Two electrons around a fixed nucleus in two dimensions, antisymmetric: for which nuclear charges is there provably no bound state?

Electrons 1 and 2 move in a plane around a fixed nucleus whose charge Z > 0 need not be whole. Their distances from it are a and b, and from each other u. ∇ acts on the coordinates of both. E is the bottom of the spectrum for states with orbital angular momentum 0 whose spatial wave function is antisymmetric in 1 and 2 and even under y → −y. In units of 1/Z bohr and Z² hartree, with λ = 1/Z,
  H = −∇²/2 + V, with V = −1/a − 1/b + λ/u.
With electron 2 in its lowest orbital and electron 1 far away, the energy is E₀ = −2, so E ≤ E₀. The task is to prove that E = E₀, so that nothing lies below this threshold, for as small a λ as possible, and without a basis set. For λ < 1 the far particle feels a net Coulomb attraction, which always binds it, so no proof can pass λ = 1. Variational calculations at six values of λ > 1 find no bound state (computed).

The configurations are |a − b| ≤ u ≤ a + b. The cosines of the triangle's angles at 1, 2 and the nucleus are c₁ = (a² + u² − b²)/(2au), c₂ = (b² + u² − a²)/(2bu) and c = (a² + b² − u²)/(2ab). If E < E₀, the lowest state is unique and has no nodes beyond those that its symmetry forces, so it is χ times a function of a, b and u that is symmetric in a and b, where χ = a² − b². As ∇²χ = 0, ∇²(χf) = χΔf, where Δf = ∇²f + 2∇χ·∇f/χ. Then
  |∇a|² = 1, |∇b|² = 1, |∇u|² = 2, ∇a·∇b = 0, ∇a·∇u = c₁, ∇b·∇u = c₂, Δa = 1/a + 4a/(a² − b²), Δb = 1/b − 4b/(a² − b²), Δu = 6/u.

The local energy of φ = χ exp(−S₀ − S) is
  W = Hφ/φ = V + Δ(S₀ + S)/2 − |∇(S₀ + S)|²/2.
For any state ψ of this form, integration by parts gives ⟨ψ|H − W|ψ⟩ = ∫|∇ψ − ψ∇φ/φ|²/2 ≥ 0, so E ≥ inf W (Barta's inequality), and φ need not be normalizable. Here S must be finite inside the region. It may have cusps, but no kink across a surface, which would add a delta function to W. There is nothing to spare far away, so as a → ∞, φ must decay in b exactly as the orbital does, as exp(−2b). So fix S₀ = 2ab/(a + b), which does that for either electron, and allow only terms in S that do not disturb it. Write
  u(W − E₀) = M + λ,
where M does not depend on λ. Then E = E₀ whenever λ ≥ −inf M. M is concave in the coefficients of S, so optimizing them is a convex problem with one constraint for each configuration, and only a few constraints are active. Adding a multiple of f to S changes M at the rate u(Δf/2 − ∇(S₀ + S)·∇f). It can raise the best bound by at most its coefficient times the sum of these rates, weighted by the active constraints' Lagrange multipliers. Limits are for ε → 0⁺. Where M diverges, the constraint is that its leading coefficient is not negative, and the rates are those of that coefficient. The rates use the printed coefficients. Multipliers and optimized values are only computed. The multipliers add up to 1, apart from those where M diverges, and negligible ones are left out. “Proved” means that M ≥ the bound, with its denominators cleared, was verified rigorously for all configurations by Bernstein subdivision. Proved bounds on M are rounded down, and the final limit on Z is rounded to the safe side.

Start with S = α ln(2 + a + b), for which
  M = −u/a − u/b + 2u + αu/(2a(2 + a + b)) + αu/(2b(2 + a + b)) − 2αau/((2 + a + b)(a + b)) − 2αbu/((2 + a + b)(a + b)) + 4αabu/((2 + a + b)(a + b)²) + 2αau/((2 + a + b)(a² − b²)) − 2αbu/((2 + a + b)(a² − b²)) − (α² + α)u/(2 + a + b)² + u(a² − 3ab + b²)/(ab(a + b)) − 2u(a⁴ + b⁴)/(a + b)⁴.
With α = 1, M ≥ −3.1 is proved, which covers λ ≥ 3.1.
At the optimum, the active constraints are:
  (1) a = 1/ε + 0.25, b = 0.25, u = 1/ε + 0.5 (electron 1 far away, in line on opposite sides of the nucleus): M → −3, multiplier 0.996
  (2) a = 0.5ε, b = 0.5ε, u = ε (both at the nucleus, in line on opposite sides of the nucleus): M → 2α − 5, multiplier 0.004

Each new term comes from a scan of simple ones, whose constants, like that in the starting S, are sized from a computed bound state of a related system. Every candidate in turn is added, with all the coefficients roughly optimized, and one is picked by how much it narrows the gap to λ = 1, with a penalty for a long Δf. The other candidates shown are sampled afterwards, favouring those that gain, but leaving out any that beat it or nearly tie. Pairs of the candidates shown are tried too, though some may be skipped. A pair is kept only if it looks clearly better than those tried that include the term picked and have no tiny coefficient. The search also tries dropping a term that it added earlier, or changing any constant in it. These tries are reported only when they are adopted.

Round 1. About 55 candidates are tried for a term βf, including these:
  f = a²b²/(2 + a + b)³, Δf = 4a²/(2 + a + b)³ + 4b²/(2 + a + b)³ − 15a²b/(2 + a + b)⁴ − 15ab²/(2 + a + b)⁴ − 12a³b²/((2 + a + b)⁴(a² − b²)) + 12a²b³/((2 + a + b)⁴(a² − b²)) + 24a²b²/(2 + a + b)⁵.
  f = (a − b)²/(5 + u)², Δf = 2(a − b)/(a(5 + u)²) − 2(a − b)/(b(5 + u)²) + 4/(5 + u)² + 8a(a − b)/((5 + u)²(a² − b²)) + 8b(a − b)/((5 + u)²(a² − b²)) − 12(a − b)²/(u(5 + u)³) + 8(a − b)(c₂ − c₁)/(5 + u)³ + 12(a − b)²/(5 + u)⁴.
  f = a²b²/(a + b)³, Δf = (4a⁴ − 7a³b − 10a²b² − 7ab³ + 4b⁴)/(a + b)⁵.
  f = ln(20 + a + b), Δf = 1/(a(20 + a + b)) + 1/(b(20 + a + b)) + 4a/((20 + a + b)(a² − b²)) − 4b/((20 + a + b)(a² − b²)) − 2/(20 + a + b)².
  f = ab/(2 + a + b)², Δf = a/(b(2 + a + b)²) + b/(a(2 + a + b)²) − 6a/(2 + a + b)³ − 6b/(2 + a + b)³ − 8a²b/((2 + a + b)³(a² − b²)) + 8ab²/((2 + a + b)³(a² − b²)) + 12ab/(2 + a + b)⁴.
With all the coefficients optimized again:
  f | rates at (1), (2) | weighted sum | best β | bound
  a²b²/(2 + a + b)³ | 1, 0 | 1.0 | 1.6 | −2.48
  (a − b)²/(5 + u)² | 4, 0 | 4.0 | no gain (meaning under about 1% of what is left to gain)
  a²b²/(a + b)³ | 1, −0.5 | 0.99 | 0.69 | −2.68
  ln(20 + a + b) | 0, 0.2 | 0.0008 | no gain
  ab/(2 + a + b)² | 0, 0 | 0 | no gain
Keep a²b²/(2 + a + b)³, so that S = α ln(2 + a + b) + βa²b²/(2 + a + b)³.
With β = 1.6 and α = 1.4, M ≥ −2.49 is proved, which covers λ ≥ 2.49.
At the optimum, the active constraints are:
  (1) a = 2.57, b = 0.27, u = 2.84 (in line on opposite sides of the nucleus): multiplier 0.8899
  (2) a = 1/ε + 0.69, b = 0.69, u = 1/ε + 1 (electron 1 far away, 117° apart as seen from the nucleus): M → −88α/69 − 0.76β + 0.52, multiplier 0.11
  (3) a = 1/ε + 0.7, b = 0.7, u = 1/ε + 0.7 (electron 1 far away, 90° apart as seen from the nucleus): M → −9α/7 − 4β/5 + 3/5, multiplier 0.0001

Round 2. About 50 candidates are tried for a term γf, including these:
  f = ab/(10 + a² + b²), Δf = (100a² + 100b² + 20a⁴ − 200a²b² + 20b⁴ + a⁶ − 13a⁴b² − 13a²b⁴ + b⁶)/(ab(10 + a² + b²)³).
  f = a³b³/(a + b)⁵, Δf = ab(9a² + 10ab + 9b²)(a² − 3ab + b²)/(a + b)⁷.
  f = ab/(30 + a² + b²), Δf = (900a² + 900b² + 60a⁴ − 600a²b² + 60b⁴ + a⁶ − 13a⁴b² − 13a²b⁴ + b⁶)/(ab(30 + a² + b²)³).
  f = ab/((2 + a + b)(a + b)), Δf = (4a² − 12ab + 4b² + 4a³ − 14a²b − 14ab² + 4b³ + a⁴ − 4a³b − 6a²b² − 4ab³ + b⁴)/(ab(2 + a + b)³(a + b)).
With all the coefficients optimized again:
  f | rates at (1), (2), (3) | weighted sum | best γ | bound
  ab/(10 + a² + b²) | −0.11, −1.3, −1.3 | −0.24 | −2.2 | −2.17
  a³b³/(a + b)⁵ | 0.11, 0, 0 | 0.098 | no gain
  ab/(30 + a² + b²) | −0.039, −1.3, −1.3 | −0.18 | −2.3 | −2.27
  ab/((2 + a + b)(a + b)) | −0.37, −1.3, −1.3 | −0.47 | −4.2 | −1.51
Keep ab/((2 + a + b)(a + b)), so that S = α ln(2 + a + b) + βa²b²/(2 + a + b)³ + γab/((2 + a + b)(a + b)).
With γ = −4, β = 2 and α = 4.1, M ≥ −1.52 is proved, which covers λ ≥ 1.52.
At the optimum, the active constraints are:
  (1) a = 7.635, b = 0.225, u = 7.86 (in line on opposite sides of the nucleus): multiplier 0.99999
  (2) a = 1/ε + 3, b = 3, u = 1/ε + 2 (electron 1 far away, 71° apart as seen from the nucleus): M → −11α/6 − 10β − 11γ/6 + 19, multiplier 0.00001
  (3) a = 1/ε² + 1/ε, b = 1/ε, u = 1/ε² (both far away, in line on the same side of the nucleus): εM → 8 − 4β, multiplier 0.12

Round 3. Try other constants in the term a²b²/(2 + a + b)³, written as a²b²/(k + a + b)³:
  k = 0.3: −1.33
  k = 1: −1.27
  k = 5: −2.01
  k = 10: −2.33
Keep k = 1, so that S = α ln(2 + a + b) + βa²b²/(1 + a + b)³ + γab/((2 + a + b)(a + b)).
With γ = −3.4, β = 2 and α = 3.4, M ≥ −1.27 is proved, which covers λ ≥ 1.27.
At the optimum, the active constraints are:
  (1) a = 6.705, b = 0.375, u = 7.08 (in line on opposite sides of the nucleus): multiplier 1
  (2) a = 2 + ε, b = ε, u = 2 (electron 2 at the nucleus, in line on the same side of the nucleus): εM → α/4 + γ/4, multiplier 2.4
  (3) a = 1/ε² + 1/ε, b = 1/ε, u = 1/ε² (both far away, in line on the same side of the nucleus): εM → 8 − 4β, multiplier 0.044

Round 4. About 50 candidates are tried for a term δf, including these:
  f = u²/(2 + a + b)², Δf = 16/(2 + a + b)² − 2u²/(a(2 + a + b)³) − 2u²/(b(2 + a + b)³) − 8u(c₁ + c₂)/(2 + a + b)³ − 8au²/((2 + a + b)³(a² − b²)) + 8bu²/((2 + a + b)³(a² − b²)) + 12u²/(2 + a + b)⁴.
  f = ln(2 + u), Δf = 6/(u(2 + u)) − 2/(2 + u)².
  f = (a² + b² − u²)/(2 + a + b)², Δf = −2(6a² + 20ab + 6b² + 3a³ + 7a²b + 7ab² + 3b³)(a² + b² − u²)/(ab(2 + a + b)⁴(a + b)).
  f = a³b³/(a + b)⁵.
With all the coefficients optimized again:
  f | rates at (1), (2), (3) | weighted sum | best δ | bound
  u²/(2 + a + b)² | −1.8, −0.13, 0 | −2.1 | −0.020 | −1.232
  ln(2 + u) | −1.6, 0, 0 | −1.6 | −0.032 | −1.215
  (a² + b² − u²)/(2 + a + b)² | 2.5, 0, 0 | 2.5 | 0.020 | −1.219
  a³b³/(a + b)⁵ | 0.071, 0, 0 | 0.071 | 1.7 | −1.152
Keep a³b³/(a + b)⁵, so that S = α ln(2 + a + b) + βa²b²/(1 + a + b)³ + γab/((2 + a + b)(a + b)) + δa³b³/(a + b)⁵.
With δ = 1.7, γ = −3.2, β = 1.98 and α = 3.2, M ≥ −1.155 is proved, which covers λ ≥ 1.155.
At the optimum, the active constraints are:
  (1) a = 7.635, b = 0.405, u = 8.04 (in line on opposite sides of the nucleus): multiplier 0.83
  (2) a = 1.025, b = 1.025, u = 2.05 (in line on opposite sides of the nucleus): multiplier 0.17
  (3) a = 2 + ε, b = ε, u = 2 (electron 2 at the nucleus, in line on the same side of the nucleus): εM → α/4 + γ/4, multiplier 2.5
  (4) a = 1/ε² + 1/ε, b = 1/ε, u = 1/ε² (both far away, in line on the same side of the nucleus): εM → 8 − 4β, multiplier 0.012

Round 5. About 40 candidates are tried for a term ηf, including these:
  f = ln(2 + u).
  f = ln(20 + u), Δf = 6/(u(20 + u)) − 2/(20 + u)².
  f = ab/(5 + a + b)², Δf = a/(b(5 + a + b)²) + b/(a(5 + a + b)²) − 6a/(5 + a + b)³ − 6b/(5 + a + b)³ − 8a²b/((5 + a + b)³(a² − b²)) + 8ab²/((5 + a + b)³(a² − b²)) + 12ab/(5 + a + b)⁴.
  f = ln(100 + a² + b²), Δf = 4(400 + 3a² + 3b²)/(100 + a² + b²)².
With all the coefficients optimized again:
  f | rates at (1), (2), (3), (4) | weighted sum | best η | bound
  ln(2 + u) | −1.6, −0.69, 0, 0 | −1.4 | −0.022 | −1.121
  ln(20 + u) | −0.57, −0.11, 0, 0 | −0.49 | −0.053 | −1.128
  ab/(5 + a + b)² | −0.31, −0.079, 0.041, 0 | −0.17 | no gain
  ln(100 + a² + b²) | 0.029, 0.053, 0, 0 | 0.033 | 0.40 | −1.143
Keep ln(2 + u), so that S = α ln(2 + a + b) + βa²b²/(1 + a + b)³ + γab/((2 + a + b)(a + b)) + δa³b³/(a + b)⁵ + η ln(2 + u).
With η = −0.023, δ = 1.6, γ = −3.2, β = 2 and α = 3.2, M ≥ −1.123 is proved, which covers λ ≥ 1.123.
At the optimum, the active constraints are:
  (1) a = 13.46, b = 0.26, u = 13.2 (in line on the same side of the nucleus): multiplier 0.45
  (2) a = 7.005, b = 0.445, u = 7.45 (in line on opposite sides of the nucleus): multiplier 0.41
  (3) a = 1.05, b = 1.05, u = 2.1 (in line on opposite sides of the nucleus): multiplier 0.14
  (4) a = 2 + ε, b = ε, u = 2 (electron 2 at the nucleus, in line on the same side of the nucleus): εM → α/4 + γ/4, multiplier 1.7
  (5) a = 1/ε² + 1/ε, b = 1/ε, u = 1/ε² (both far away, in line on the same side of the nucleus): εM → 8 − 4β, multiplier 0.063

Round 6. About 25 candidates are tried for a term ζf, including these:
  f = a²b²/(2 + a + b)³.
  f = 1/(2 + a + b), Δf = −1/(a(2 + a + b)²) − 1/(b(2 + a + b)²) − 4a/((2 + a + b)²(a² − b²)) + 4b/((2 + a + b)²(a² − b²)) + 4/(2 + a + b)³.
  f = abu/(2 + a + b)³.
  f = ln(5 + u), Δf = 6/(u(5 + u)) − 2/(5 + u)².
  f = ln(100 + a² + b²).
  f = u²/(2 + a + b)².
One more from the sample is left out, because its weighted sum of rates is unreliable.
With all the coefficients optimized again:
  f | rates at (1), (2), (3), (4), (5) | weighted sum | best ζ | bound
  a²b²/(2 + a + b)³ | 0.53, 0.0079, −0.11, 0, −4 | −0.026 | −0.17 | −1.119
  1/(2 + a + b) | 0.012, 0.089, 0.14, −0.063, 0 | −0.046 | no gain
  abu/(2 + a + b)³ | −0.17, −0.47, −0.15, 0.063, 0 | −0.18 | no gain
  ln(5 + u) | 1.42, −1.20, −0.377, 0, 0 | 0.094 | 0.29 | −1.106
  ln(100 + a² + b²) | 0.0065, 0.031, 0.053, 0, 0 | 0.023 | 0.26 | −1.118
  u²/(2 + a + b)² | 3.3, −1.6, −0.48, −0.13, 0 | 0.54 | no gain
Keep ln(5 + u), so that S = α ln(2 + a + b) + βa²b²/(1 + a + b)³ + γab/((2 + a + b)(a + b)) + δa³b³/(a + b)⁵ + η ln(2 + u) + ζ ln(5 + u).
With ζ = 0.3, η = −0.266, δ = 1.76, γ = −3.3, β = 2 and α = 3.3, M ≥ −1.108 is proved, which covers λ ≥ 1.108.
The search went further, but those steps are left out, as each gained little or was not proved.

In all, S = 3.3 ln(2 + a + b) + 2a²b²/(1 + a + b)³ − 3.3ab/((2 + a + b)(a + b)) + 1.76a³b³/(a + b)⁵ − 0.266 ln(2 + u) + 0.3 ln(5 + u)
proves that no such state lies below the threshold if Z ≤ 0.902.